Freezing one spin at a time: a lower bound for a C₁₂H₁₂ dication with one hexagon in the Hubbard model

The neutral parent is C₁₂H₁₂, with the SMILES C=CC(C=C)=C1C=CC=CC1=C. Its 12 carbons, numbered in that order, have one π orbital each, and the 12 bonds are 1–2–3–4–5, 6–7–…–12, 3–6 and 6–11. The Hamiltonian is H = −t Σ hᵢⱼ + U Σ nᵢ↑nᵢ↓, where hᵢⱼ = Σσ (c†ᵢσ cⱼσ + h.c.) hops along a bond. Here t = 1 and U = 3, so energies are in units of t.

We bound E₀, the lowest energy of this finite lattice model with 10 π electrons, from below using only 12×12 matrices.

Bounds are rounded outwards (lower ones down, upper ones up), unless marked “about”. Gaps and percentages come from the printed numbers.

The Hückel levels are ±2.298, ±1.762, ±1.256, ±1 (twice) and ±0.197, so 10 free electrons close a shell below a gap of 0.803. Minimizing the one-body part and the interaction separately gives about −14.63. From above, the best determinant found, which breaks spin symmetry with |n↑ − n↓| up to 0.65, gives −8.460 and a Lanczos vector of spin 0 over 627,264 determinants gives E₀ ≤ −9.936, a correlation energy of 1.476.

Every multiplet has a state with five electrons of each spin. Write H = H↑ + H↓, where H↑ has the up spins' one-body terms and half of the interaction. The down electrons don't move in H↑ (a Falicov–Kimball model), so its minimum is found by freezing them on five atoms, raising those by 1.5, and filling the lowest five levels. H↓ has the same minimum. There are 792 patterns, in 484 symmetry classes, and all were bounded in interval arithmetic in 0.04 s. These are the lowest eight and the highest two. A bond is cut if just one of its ends holds a frozen electron.

frozen on | equivalent patterns | bonds cut | moving electrons there | energy ≥
{1, 3, 5, 10, 12} | 1 | 8 | 0.83 | −5.4862
{1, 3, 5, 8, 12} | 1 | 8 | 0.84 | −5.4695
{1, 5, 8, 10, 12} | 1 | 7 | 0.81 | −5.4620
{1, 3, 5, 7, 12} | 1 | 8 | 0.83 | −5.4560
{1, 3, 5, 9, 12} | 1 | 8 | 0.83 | −5.4449
{1, 5, 6, 10, 12} | 1 | 8 | 0.82 | −5.4435
{1, 3, 5, 6, 12} | 1 | 7 | 0.86 | −5.4393
{1, 5, 6, 8, 12} | 1 | 8 | 0.83 | −5.4243
{2, 4, 6, 7, 11} | 1 | 8 | 1.18 | −4.6443
{3, 6, 7, 8, 11} | 1 | 5 | 1.39 | −4.6292

With {1, 3, 5, 10, 12} frozen, the filled levels are −2.023, −1.307, −1, −0.656 and −0.500, and the next is 0.615. Before rounding, the filled levels add up to the table's first energy, so E₀ ≥ 2×(−5.4862) = −10.9724. That closes 78% of the distance from −14.63 to the upper bound and leaves 70% of the correlation energy.

Nothing yet makes the frozen and the moving electrons share one density, as the two spins do at Sᶻ = 0 in any multiplet. Adding Σ wᵢ(nᵢ↑ − nᵢ↓) to H↑ and subtracting it from H↓ leaves H unchanged, and keeps the halves mirror images. A moving electron now pays wᵢ and a frozen one −wᵢ. The table gives mean densities per spin and atom for the pattern above, each rounded on its own, and tuned values of w, with w₁ = 0.

equivalent atoms | frozen | moving | trial state | w
1, 5 | 1 | 0.15 | 0.42 | 0
2, 4 | 0 | 0.74 | 0.44 | 0.09
3 | 1 | 0.23 | 0.37 | 0.05
6 | 0 | 0.49 | 0.43 | 0.1
7 | 0 | 0.54 | 0.43 | 0.07
8 | 0 | 0.47 | 0.41 | 0.06
9 | 0 | 0.58 | 0.44 | 0.1
10 | 1 | 0.21 | 0.41 | 0.06
11 | 0 | 0.61 | 0.43 | 0.13
12 | 1 | 0.09 | 0.36 | −0.09

lowest patterns now | bonds cut | filled levels' sum ≥ | Σw over the pattern | energy ≥
{1, 7, 8, 10, 11} | 6 | −4.8052 | 0.32 | −5.1252
{1, 7, 9, 10, 11} | 6 | −4.7644 | 0.36 | −5.1244
{1, 5, 6, 8, 10} | 9 | −4.9026 | 0.22 | −5.1226
{1, 5, 6, 10, 12} | 8 | −5.0524 | 0.07 | −5.1224
{1, 5, 9, 11, 12} | 6 | −4.9810 | 0.14 | −5.1210
{1, 2, 4, 6, 9} | 8 | −4.7395 | 0.38 | −5.1195

So E₀ ≥ 2×(−5.1252) = −10.2504, and the gap shrinks by 70%, to 21% of the correlation energy. For other U and electron numbers N the same steps give:

U | N | a lowest pattern at w = 0 | bonds cut | E₀ ≥ | with tuned w | E₀ ≤ (determinant)
−4 | 10 | {2, 4, 7, 9, 11} | 11 | −27.694 | −27.332 | −25.277
0.5 | 10 | {1, 3, 5, 10, 12} | 8 | −13.825 | −13.626 | −13.557
2 | 10 | {1, 3, 5, 10, 12} | 8 | −11.913 | −11.288 | −10.372
4 | 10 | {1, 3, 5, 10, 12} | 8 | −10.231 | −9.488 | −7.169
8 | 10 | {1, 5, 7, 9, 12} | 7 | −8.566 | −7.904 | −4.962
16 | 10 | {1, 5, 7, 8, 12} | 5 | −7.624 | −7.024 | −4.194
3 | 8 | {1, 2, 5, 12} | 3 | −11.534 | −10.684 | −9.050
3 | 12 | {1, 3, 5, 7, 9, 11} | 12 | −9.141 | −9.141 | −7.045